Spin-polarized electrons in the n = 1 Landau level at ν = 1/4 with Rytova–Keldysh repulsion: bounds in the thermodynamic limit

Spin-polarized electrons are restricted to the n = 1 Landau level of the infinite plane, at filling ν = 1/4. In units of the magnetic length ℓ and e²/ℓ, the potential's Fourier transform is 2πf(q)/q with f = 1/(1 + q), the level's form factor is F(q) exp(−q²/4) with F = 1 − (1/2) q², and a uniform background cancels the q = 0 term. Bound e, the least energy per particle of a translation-invariant state.

Bounds are rounded outwards (lower ones down, upper ones up). Gaps come from the printed numbers.

A full level has the exchange energy −X, with X = ½∫ f F² exp(−q²/2) dq ≈ 0.28466 (rounded up), and uniform Hartree–Fock has e₀ = −νX ≈ −0.0712. Fourier components b_G of the local filling add Σ b_G² U(G)/(2ν), where U is the direct minus the exchange potential. These periodic states (the crystals are triangular), averaged over translations, bound e from above. Each shows its first shells with |b_G| > 0.002, with U at the unrounded G, and r collects the other shells and the rounding.
Stripes of wave number 1.2, G ≈ 1.20, 2.40, 3.60: e₀ + 2·[2·0.225²·(−0.429) + 2·0.159²·(−0.358) + 2·0.075²·(−0.288) + r] ≤ −0.204, with r ≈ −0.002.
Electron crystal, G ≈ 1.35, 2.33, 2.69: e₀ + 2·[6·0.159²·(−0.429) + 6·0.064²·(−0.361) + 6·0.041²·(−0.346) + r] ≤ −0.2266, with r ≈ −0.0003.
Two-electron bubbles, G ≈ 0.95, 1.65, 1.90: e₀ + 2·[6·0.154²·(−0.370) + 6·0.041²·(−0.405) + 6·0.009²·(−0.383) + r] ≤ −0.207, with r ≈ −0.011.
Three-electron bubbles, G ≈ 0.78, 1.35, 1.56: e₀ + 2·[6·0.153²·(−0.236) + 6·0.037²·(−0.429) + 6·0.005²·(−0.413) + r] ≤ −0.168, with r ≈ −0.012.

The pair projector on relative angular momentum m has the Fourier transform 4π L_m(q²) exp(−q²/2), with Laguerre's L_m. A positive-definite interaction costs at least its Hartree energy less its self-energy, which for that projector is ν − (−1)^m per particle. Pairs with even m don't occur, so their energies can be changed freely, and the others can be lowered. So add any pair energies w_m with w_m ≤ 0 for odd m and P(q) = f F² + 2q Σ w_m L_m(q²) ≥ 0 for q ≥ 0. Then e ≥ −X − (3/4) Σ_even w_m + (5/4) Σ_odd w_m.
With w₀, …, w₄ = −0.039, −0.007, −0.03, −0.007, 0, Σ w_m L_m(x) = −0.083 + 0.088 x − 0.051 x²/2! + 0.007 x³/3!, at x = q². An exact root count shows P ≥ 0, with local minima of 0.00094 at q ≈ 1.41 and 0.0087 at q ≈ 2.88. So e ≥ −0.28466 + (−3/4)·(−0.069) + (5/4)·(−0.014) ≥ −0.2505.

The table gives the best such bound, with w_m to six places, as more m are used, so its rows are separate certificates that can beat the more coarsely rounded working above. It also describes the dual optimum (uncertified): the rings where P = 0, which carry all its structure factor, and its pairs per particle in each channel, which would be 1/2 without correlations.
m ≤ | e ≥ | gap | first rings, q | pairs, m = 1, 3, … | time
0 | −0.2847 | 37% | – | – | 60 ms
2 | −0.2847 | 37% | – | – | 0.1 s
4 | −0.2501 | 15% | 1.41, 2.83 | 0, 0 | 0.1 s
6 | −0.2470 | 13% | 1.37, 2.57, 3.94 | 0, 0, 3×10⁻⁵ | 0.3 s
8 | −0.2470 | 13% | 1.37, 2.57, 3.94 | 0, 0, 1×10⁻⁵, 3.66 | 0.2 s
12 | −0.2467 | 13% | 1.36, 2.50, 3.27 | 0, 0, 0.17, 3.01 | 0.5 s
20 | −0.2464 | 13% | 1.35, 2.28, 2.68 | 0, 0, 0.30, 2.63 | 0.5 s
32 | −0.2463 | 13% | 1.35, 2.20, 2.59 | 0, 0, 0.32, 2.58 | 0.9 s
So −0.2463 ≤ e ≤ −0.2266, with the lower bound from the row m ≤ 32, whose own certificate isn't printed. Gaps are shares of e₀ − (−0.2266) = 0.1554, and include the trial state's error.

Other fillings, with m ≤ 20:
ν | e ≥ | e ≤ | best state tried
1/6 | −0.2258 | −0.2145 | electron crystal
1/3 | −0.2545 | −0.2300 | electron crystal
2/5 | −0.2590 | −0.2352 | two-electron bubbles
1/2 | −0.2651 | −0.2421 | two-electron bubbles